Gap of the spin-3/2 XXZ ferromagnet with kinks

An infinite spin-3/2 chain has H = Σhᵢ, with h = 9/4 − SᶻSᶻ′ − (20/29)(SˣSˣ′ + SʸSʸ′) + (63/58)(Sᶻ − Sᶻ′), where the prime marks the right site. Bound Δ, the infimum of the positive spectrum above the two polarized states and the kinks from down on the left to up on the right.

All bounds are rounded outwards (lower ones down, upper ones up). The percentage width comes from the printed bounds, as does the percentage after “more than”, which is rounded up.

Count Sᶻ + 3/2 particles on each site. A diagonal similarity turns −H into a Markov generator. A particle hops from a site with a to a neighbour with b at rate u(a)v(b) times 25/29 to the right and 4/29 to the left, where u(1…3) = 1, 2, 3 and v(0…2) = 3, 2, 1. By occupations, minus the generator has these nonzero blocks on one bond:
01 10 (and 1 more with this spectrum): [[12,−12], [−75,75]]/29, eigenvalues 0, 3
02 11 20 (and 1 more with this spectrum): [[24,−24,0], [−50,58,−8], [0,−150,150]]/29, characteristic polynomial x(841x² − 6728x + 11292), eigenvalues 0, 2.40, 5.60
03 12 21 30: [[36,−36,0,0], [−25,41,−16,0], [0,−100,104,−4], [0,0,−225,225]]/29, characteristic polynomial x(841x³ − 11774x² + 46809x − 51876), eigenvalues 0, 1.87, 4.11, 8.02
The largest eigenvalue of any block is at most 81/10. The slowest blocks on two bonds are
001 010 100 (and 1 more with this spectrum): [[12,−12,0], [−75,87,−12], [0,−75,75]]/29, eigenvalues 0, 57/29, 117/29
002 011 020 101 110 200 (and 1 more with this spectrum): [[24,−24,0,0,0,0], [−50,70,−8,−12,0,0], [0,−150,174,0,−24,0], [0,−75,0,87,−12,0], [0,0,−50,−75,133,−8], [0,0,0,0,−150,150]]/29, eigenvalues 0, 1.73, 3.36, 3.98, 5.68, …
3 particles (and 1 more with this spectrum): eigenvalues 0, 1.49, 2.68, 3.67, 4.60, …
4 particles (and 1 more with this spectrum): eigenvalues 0, 1.64, 3.06, 3.58, 4.97, …

Upper bounds. A lone particle or hole has the band w(1 − (20/29)cos k), with w = 3, so Δ ≤ 27/29. A kink's sector has exactly one zero mode, so by min–max the second level of any truncation is at least Δ. The configurations …0033…, …001233…, …0010233…, …002133…, …0013233… give [[36,−36,0,0,0], [−25,65,−12,−16,−12], [0,−75,123,0,0], [0,−100,0,152,0], [0,−75,0,0,123]]/29, whose lowest level is about 0.248 and whose second is at most 2.04. A droplet, a few particles in the empty chain or holes in the full one, has no zero mode, so its first level counts. It is taken up to translation, at k = 0. Keeping more and more configurations, and leaving out sectors that repeat a last bound:
sector of | configurations kept | Δ ≤ | seconds, including any abandoned larger truncations
…0033… | 5, 22, 198 | 2.04, 1.41, 0.965 | 0.5
…00133… | 7, 27, 232 | 2.54, 1.49, 0.984 | 0.6
…00200… | 3, 5, 9, 15, 31 | 2.31, 1.96, 1.85, 1.83, 1.83 | 0.03
…00300… | 6, 15, 45, 120, 496 | 3.61, 2.88, 2.68, 2.66, 2.66 | 0.6
…003100… | 10, 31, 122, 441 | 4.84, 3.81, 3.45, 3.40 | 0.8

Lower bounds. Let εₘ be the least nonzero level of m consecutive terms with open ends. Terms more than 1 apart commute, so their products are ≥ 0, and ‖h‖ ≤ 8.1. Squaring the block and adding its translates, as Knabe did, then gives Δ ≥ (mεₘ − 8.1)/(m − 1), which no length below makes positive. More flexibly, a semidefinite program makes Σᵢⱼhᵢhⱼ/(m − |i − j|) − γΣhᵢ/m + Y⊗1 − 1⊗Y ≥ 0 on the block, where Y acts on the excited states of m − 1 terms, within each class of strings that they connect. Over all translates Y cancels and only distant products are missing, so H² ≥ γH and Δ ≥ γ.
m | largest matrix | εₘ ≥ | particles in it | unknowns in Y | γ | seconds
2 | 12 | 1.492 | 3 | 14 | 0.878 | 0.04
3 | 44 | 1.230 | 6 | 258 | 0.892 | 0.1
4 | 155 | 1.117 | 6 | 3918 | 0.893 | 16
5 | 580 | 1.036 | 9 | – | not run | 1

What mattered at m = 3. Each version of that inequality is limited by a worst block state (uncertified), whose products at distance 0, 1, … add up to about the best γ, in units of its energy. With Y = 0 it has 20.4, 59.2, 20.4% of its energy on successive terms, whereas Y forces equal shares.
version | % of its energy in the leading parts of h, by particles n on the bond | products by distance | γ
Y = 0 | n = 3: 49.2, n = 2: 14.6, n = 4: 14.6, n = 1: 10.8, the rest: 10.8 | 2.355, −1.658, 0.002 | 0.699
no products beyond distance 1 | n = 1: 32, n = 5: 32, n = 3: 20, n = 2: 8, the rest: 8 | 2.700, −1.809 | 0.891
full | n = 1: 32, n = 5: 32, n = 3: 20, n = 2: 8, the rest: 8 | 2.705, −1.813, 0.001 | 0.892

So 0.893 ≤ Δ ≤ 27/29, a width of 4.1% of the upper bound. No kink or droplet has a positive level more than 4.1% below the lower of the lone particle's and hole's bands.